11 + 4 unequal charges on the sphere S³ with the Gaussian core exp(−3r²)

15 classical particles lie on the unit sphere in ℝ⁴: 11 of kind A with charge q = 1 and 4 of kind B with charge q = 6. A pair at chord distance r has the energy qq′ times exp(−3r²). Enclose the lowest total energy E₀.

Bounds are rounded outwards (lower ones down, upper ones up). Unless stated otherwise, gaps come from the printed bounds.

With t = x·y = 1 − r²/2, two unit charges have f(t) = exp(6t − 6). The zonal polynomials of S³ are P₁ = t, P₂ = (4t² − 1)/3, P₃ = 2t³ − t, P₄ = (16t⁴ − 12t² + 1)/5, … By the addition theorem, Σ_ij z_i z_j P_k(t_ij) ≥ 0 for any weights z.

First take z = q. Then any h = Σ c_k P_k ≤ f with c₁, c₂, … ≥ 0 gives E₀ ≥ [1225c₀ − 155h(1)]/2, as Σq = 35 and Σq² = 155. That is the Delsarte–Yudin problem for M = 245/31 ≈ 7.903 equal particles. If their low multipoles vanished, a particle's partners would have Σ t^j = M⟨t^j⟩ − 1, with the uniform average ⟨t^j⟩, that is −1, 0.9758, −1, … The best h of degree m touches f at the nodes t of their Gauss or Radau rule, with weights w, and proves 77.5 Σ w f. The table uses the unrounded t and w.
m | t (w) | f(t) | lower bound
1 | −0.145 (6.9) | 0.001039 | 0.55
2 | −1 (0.98), −0.004 (5.93) | 6.144×10⁻⁶, 0.002419 | 1.11

A single h touches f at the same t for all pairs, whatever their charges. Instead give pairs of the kinds a and b their own h_ab = c_ab + Σ G_k[a, b] P_k ≤ f. If the matrices G_k are positive semidefinite, each multipole term T_k = ½ Σ_ij q_i q_j G_k[a_i, a_j] P_k(t_ij) is nonnegative, and E is a constant plus Σ_pairs qq′(f − h_ab) + Σ T_k. A certificate of degree 4, checked in interval arithmetic, is
h_AA = 0.031815 + 0.09686 P₁ + 0.12244 P₂ + 0.09395 P₃ + 0.03656 P₄
h_AB = 0.015104 + 0.04064 P₁ + 0.0412 P₂ + 0.01909 P₃ + 0.00034 P₄
h_BB = 0.007066 + 0.01706 P₁ + 0.01387 P₂ + 0.00388 P₃ + 0.00001 P₄
The G_k pass an exact positivity test, with determinants 8.2×10⁻⁷, 8.0×10⁻⁷, 9.8×10⁻⁸, 2.5×10⁻⁷. The constant is qq′c_ab for each pair, less ½q² Σ_k G_k[a, a] for each particle:
E₀ ≥ 55 × 0.031815 + 264 × 0.015104 + 216 × 0.007066 − 5.5 × 0.34981 − 72 × 0.03482 = 2.832542.

Semidefinite programs give the best certificates. The middle columns are the dual optimum's nearest shell with at least 0.05 partners, as t (partners), and are uncertified.
degree | A around A | A around B | B around B | lower bound | seconds
1 | 0.018 (10) | −0.098 (11) | −0.214 (3) | 0.66 | 0.09
2 | 0.256 (8.77) | 0.078 (8.37) | −0.097 (3) | 1.64 | 0.1
4 | 0.465 (5.38) | 0.188 (6.74) | −0.039 (2.78) | 2.835 | 0.2
5 | 0.454 (5.79) | 0.203 (5.79) | −0.009 (3) | 2.892 | 0.2
9 | 0.454 (5.77) | 0.204 (5.83) | −0.009 (2.98) | 2.892 | 0.4
16 | 0.454 (5.77) | 0.204 (5.83) | −0.009 (2.98) | 2.892 | 0.6

The best of 800 numerical descents has its nearest pairs in these ranges (up to four in a row).
pairs | t (partners) | energy of all such pairs
A around A | 0.54 (3.27), 0.3 (2.18), 0.1 (0.73), −0.32 (1.09) | 1.3353
A around B | 0.24 (3), 0.16 (3), −0.48 (1), −0.69 (3) | 1.2364
B around B | −0.02 (3) | 0.4672
So 2.892 ≤ E₀ ≤ 3.039. Relative to the upper bound, the gap is 63% with a single h of degree 2, and with matrices 78% at degree 1, 46% at 2, 6.7% at 4, 4.8% at 5, 4.8% at 9 and 4.8% at 16.

From unrounded values, the last gap comes from f − h on AA pairs (37%), T₃ (21%), f − h on AB pairs (15%), T₄ (11%) and other terms, each no larger (16% in all). In the degree-16 certificate, the top eigenvectors of G₁, G₂, …, times the charges, weight a B 2.46, 1.95, 1.11, −0.01, −1.34 times as much as an A, against the charge ratio 6.